An infinite zigzag chain of O, with a cell of 4.2 bohr and model ions

The chain runs along x with period a = 4.2 bohr, and each cell holds O at (0, 0.65, 0), (1/2, −0.65, 0), given as (x/a, y, z) with y and z in bohr. The atoms are clamped model ions, with Z = 6, r_c = 0.55 for O. They repel as point charges, and attract an electron by −Z[erf(2r/r_c + 2) + erf(2r/r_c − 2)]/2r. Electrons, N = 12 per cell, move in all of three-dimensional space with kinetic energy p²/2 and repulsion 1/r (atomic units). Bound the ground-state energy per cell, e, in the limit of long periodic supercells.

Bounds are rounded outwards (lower ones down, upper ones up). Gaps and percentages come from the printed numbers.

From below. Replace the repulsion by erf(r/s)/r with s = 1, which is smaller and has a positive Fourier transform. Its energy then lies above its tangent at any reference charge (Onsager). Neutralize each ion by Gaussian clouds ∝ exp(−r²/w²), with the charges 4.8 (w = 1.2) + 1.2 (w = 2.5). The electrons become independent, and a cloud of charge q adds q erf(r/√(w² + s²))/r to its ion's potential, which makes it short-ranged:

r | 0.3 | 0.6 | 1 | 2 | 3
O | 1.9 | −2.2 | −2.4 | −0.34 | −0.057

The constants per cell are −N/(s√π) = −6.770 for the electrons' self-energy, −18.050 for the clouds', and 4.378 from the leftover repulsions Σqq′ erfc(d/√(w² + w′² + s²))/d between sites at distance d. They come from these pairs, at unrounded d:

pair | d | number per cell | energy
O–O | 2.470 | 2 | 4.022
O–O | 4.200 | 2 | 0.342
O–O | 6.433 | 2 | 0.013
others | – | – | 0.0006

Neumann walls can only lower the levels, so cut space at a centred tube of cross-section 9 × 8. Outside it the potential exceeds −0.026, and electrons that find no lower level are placed at that floor. Each screened ion's potential is negative from the walls on, so adding its mirror images lowers the potential inside and makes it periodic. Those bands are certified with 3565 cosine and plane waves, where a Schur complement for the others costs 0.0041, and on 18 k-points, where concavity in k costs 0.010. With both allowances they sum to at least −8.314, and the occupied ones, with all but the farthest waves' part of that complement, are:

band | parity | near k = 0 | sampled range | electrons | energy
1 | even in z | −1.675 | −1.675 to −1.436 | 2 | −3.173
2 | even in z | −0.829 | −1.377 to −0.829 | 2 | −2.182
3 | even in z | −0.660 | −0.668 to −0.476 | 2 | −1.210
4 | odd in z | −0.545 | −0.545 to −0.311 | 2 | −0.915
5 | even in z | −0.306 | −0.423 to −0.183 | 2 | −0.555
6 | odd in z | 0.014 | −0.255 to 0.019 | 0.89 | −0.144
7 | even in z | −0.183 | −0.183 to 0.148 | 0.67 | −0.112
The floor takes the other 0.44 of the 12 electrons, with energy −0.011. The energies total −8.302. Concavity, the farthest waves and rounding take off another 0.012.

From above. Take Bloch orbitals that vanish on the walls (3140 waves, periodic parts frozen around each of 6 k-points). Confining the electric field to the tube can only raise its energy (Thomson), which bounds the electrostatics by an Ewald sum over mirror images, whose cores only repel. The freezing damps exchange at separation r by no more than a factor 1 − (r/13)², and what lies beyond is negative and dropped.

trial state | kinetic | ions and Hartree ≤ | exchange ≤ | e ≤ | time
unpolarized | 12.784 | −30.850 | −5.221 | −23.28 | 3 s

The lower bound depends on the clouds as follows, each with its own s. The sums list the three constants in the order above, and gaps are relative to the trial state's exchange energy.

clouds | s | constants + bands | e ≥ | gap to −23.28, over 5.221 | time
points (w = 0) | 1.7 | −3.983 − 23.895 + 1.172 − 6.769 | −33.48 | 195% | 6 s
6 (w = 1.4) | 1 | −6.770 − 18.314 + 3.489 − 7.199 | −28.80 | 106% | 6 s
4.8 (w = 1.2) + 1.2 (w = 2.5) | 1 | −6.770 − 18.050 + 4.378 − 8.314 | −28.76 | 105% | 6 s

At fixed clouds, s trades two losses, measured here in the best trial state: the dropped repulsion erfc(r/s)/r, mirror images included, and the energy of the density's fluctuations about its mean.

s | dropped repulsion | fluctuations | constants + bands | e ≥
0.45 | 0.447 | 10.2 | −15.045 − 19.891 + 3.518 − 3.682 | −35.10
0.7 | 1.12 | 5.25 | −9.672 − 19.158 + 3.823 − 5.187 | −30.20
1 | 2.35 | 2.87 | −6.770 − 18.050 + 4.378 − 8.314 | −28.76
1.2 | 3.39 | 2.06 | −5.642 − 17.245 + 4.862 − 11.141 | −29.17
1.5 | 5.20 | 1.35 | −4.514 − 16.024 + 5.748 − 15.936 | −30.73

The walls can also be moved in. The spreads are the electrons' uncertified rms y and z.

tube | potential outside ≥ | e ≥ (Neumann) | spread | e ≤ (Dirichlet) | spread
6 × 5 | −0.31 | −29.75 | some at the floor | −22.39 | 1.07, 0.852
7 × 6 | −0.13 | −29.03 | some at the floor | −22.99 | 1.12, 0.909
9 × 8 | −0.026 | −28.76 | some at the floor | −23.28 | 1.17, 0.969

So −28.76 ≤ e ≤ −23.28, a gap of 0.457 per electron. Per cell it is 105% of the trial exchange energy and 24% of the upper bound's size. Narrowing the tube to 6 × 5 costs 0.99 below and 0.89 above, and there the proved floor outside, which is not sharp, limits the Fermi level. At s = 1 the two losses make up 42.9% and 52.4% of the gap, and the band sum's allowances 0.3%, which leaves 4.4% for the rest.